Both sides of a second-order energy for a sech-type well on the line

(a) A particle on the line has H = −d²/dx² + V with V = −(15/4) sech²x (ħ²/2m = 1). E₀ is its lowest energy. The ground state has no node, so work among even states. Put y = sech²x ∈ (0, 1], so that y′ = −2y tanh x, tanh²x = 1 − y and V = −15y/4. Adding εO to V, with O = y − y² and small ε > 0, changes E₀ by ε⟨O⟩ − ε²χ to second order. Enclose χ.
(b) As in (a), with V = −6 sech²x (which becomes −6y).

Bounds are rounded outwards (lower ones down, upper ones up). Percentages come from the rounded numbers as printed.

(a) This is the Pöschl–Teller problem, with the state φ = (sech x)^(3/2) and a gap Δ = 9/4 above it in its sector. Averaging over the normalized φ², ⟨yⁿ⁺¹⟩/⟨yⁿ⟩ = (2n + 3)/(2(n + 2)), so ⟨y⟩ = 3/4, ⟨y²⟩ = 5/8, ⟨y³⟩ = 35/64 and ⟨y⁴⟩ = 63/128. Then Q = O − ⟨O⟩ = −1/8 + y − y² has the variance ⟨1/64 − y/4 + 5y²/4 − 2y³ + y⁴⟩ = 1/64 − 3/16 + 25/32 − 35/32 + 63/128 = 1/128, and χ = (Qφ, (H − E₀)⁻¹Qφ) ≤ ⟨Q²⟩/Δ = 1/288 < 0.003473.

For any g let J = 2⟨gQ⟩ − ⟨g′²⟩, with g′ = dg/dx, and Rφ = Qφ − (H − E₀)gφ. Then ⟨R⟩ = 0 and χ − J = (Rφ, (H − E₀)⁻¹Rφ), so J ≤ χ ≤ J + ⟨R²⟩/Δ.

Take g = −y/20, so that R = −1/8 + y/2 − 2y²/5. With the same moments,
  ⟨gQ⟩ = ⟨y/160 − y²/20 + y³/20⟩ = 3/640 − 1/32 + 7/256 = 1/1280
  ⟨g′²⟩ = ⟨y²/100 − y³/100⟩ = 1/160 − 7/1280 = 1/1280
  ⟨R²⟩ = ⟨1/64 − y/8 + 7y²/20 − 2y³/5 + 4y⁴/25⟩ = 1/64 − 3/32 + 7/32 − 7/32 + 63/800 = 1/1600
so χ ≥ 1/640 − 1/1280 = 1/1280 > 0.000781 and χ ≤ 1/1280 + 1/3600 = 61/57600 < 0.001060.

Take g = −y²/30, so that R = −1/8 + y − 29y²/15 + 16y³/15. With ⟨y⁵⟩ = 231/512 and ⟨y⁶⟩ = 429/1024 as well,
  ⟨gQ⟩ = ⟨y²/240 − y³/30 + y⁴/30⟩ = 1/384 − 7/384 + 21/1280 = 1/1280
  ⟨g′²⟩ = ⟨4y⁴/225 − 4y⁵/225⟩ = 7/800 − 77/9600 = 7/9600
  ⟨R²⟩ = ⟨1/64 − y/4 + 89y²/60 − 62y³/15 + 1321y⁴/225 − 928y⁵/225 + 256y⁶/225⟩ = 1/64 − 3/16 + 89/96 − 217/96 + 9247/3200 − 2233/1200 + 143/300 = 1/3200
so χ ≥ 1/640 − 7/9600 = 1/1200 > 0.000833 and χ ≤ 1/1200 + 1/7200 = 7/7200 < 0.000973.

So 0.000833 ≤ χ ≤ 0.000973, a gap of 16% of χ itself. Numerically (uncertified) χ ≈ 0.0008681. On the same scale the lower bounds 0.000781 and 0.000833 miss it by 10% and 4.0%, and the upper bounds 0.003473, 0.001060 and 0.000973 by 300%, 22% and 12%.

(b) This is the Pöschl–Teller problem, with the state φ = sech²x and a gap Δ = 4 above it in its sector. Averaging over the normalized φ², ⟨yⁿ⁺¹⟩/⟨yⁿ⟩ = 2(n + 2)/(2n + 5), so ⟨y⟩ = 4/5, ⟨y²⟩ = 24/35, ⟨y³⟩ = 64/105 and ⟨y⁴⟩ = 128/231. Then Q = O − ⟨O⟩ = −4/35 + y − y² has the variance ⟨16/1225 − 8y/35 + 43y²/35 − 2y³ + y⁴⟩ = 16/1225 − 32/175 + 1032/1225 − 128/105 + 128/231 = 104/13475, and χ = (Qφ, (H − E₀)⁻¹Qφ) ≤ ⟨Q²⟩/Δ = 26/13475 < 0.001930.

Take g = −y/20, so that R = −4/35 + 2y/5 − 3y²/10. With the same moments,
  ⟨gQ⟩ = ⟨y/175 − y²/20 + y³/20⟩ = 4/875 − 6/175 + 16/525 = 2/2625
  ⟨g′²⟩ = ⟨y²/100 − y³/100⟩ = 6/875 − 16/2625 = 2/2625
  ⟨R²⟩ = ⟨16/1225 − 16y/175 + 8y²/35 − 6y³/25 + 9y⁴/100⟩ = 16/1225 − 64/875 + 192/1225 − 128/875 + 96/1925 = 16/67375
so χ ≥ 4/2625 − 2/2625 = 2/2625 > 0.000761 and χ ≤ 2/2625 + 4/67375 = 166/202125 < 0.000822.

So 0.000761 ≤ χ ≤ 0.000822, a gap of 7.8% of χ itself. Numerically (uncertified) χ ≈ 0.0007852. On the same scale the lower bound misses it by 3.1%, and the upper bounds 0.001930 and 0.000822 by 146% and 4.7%.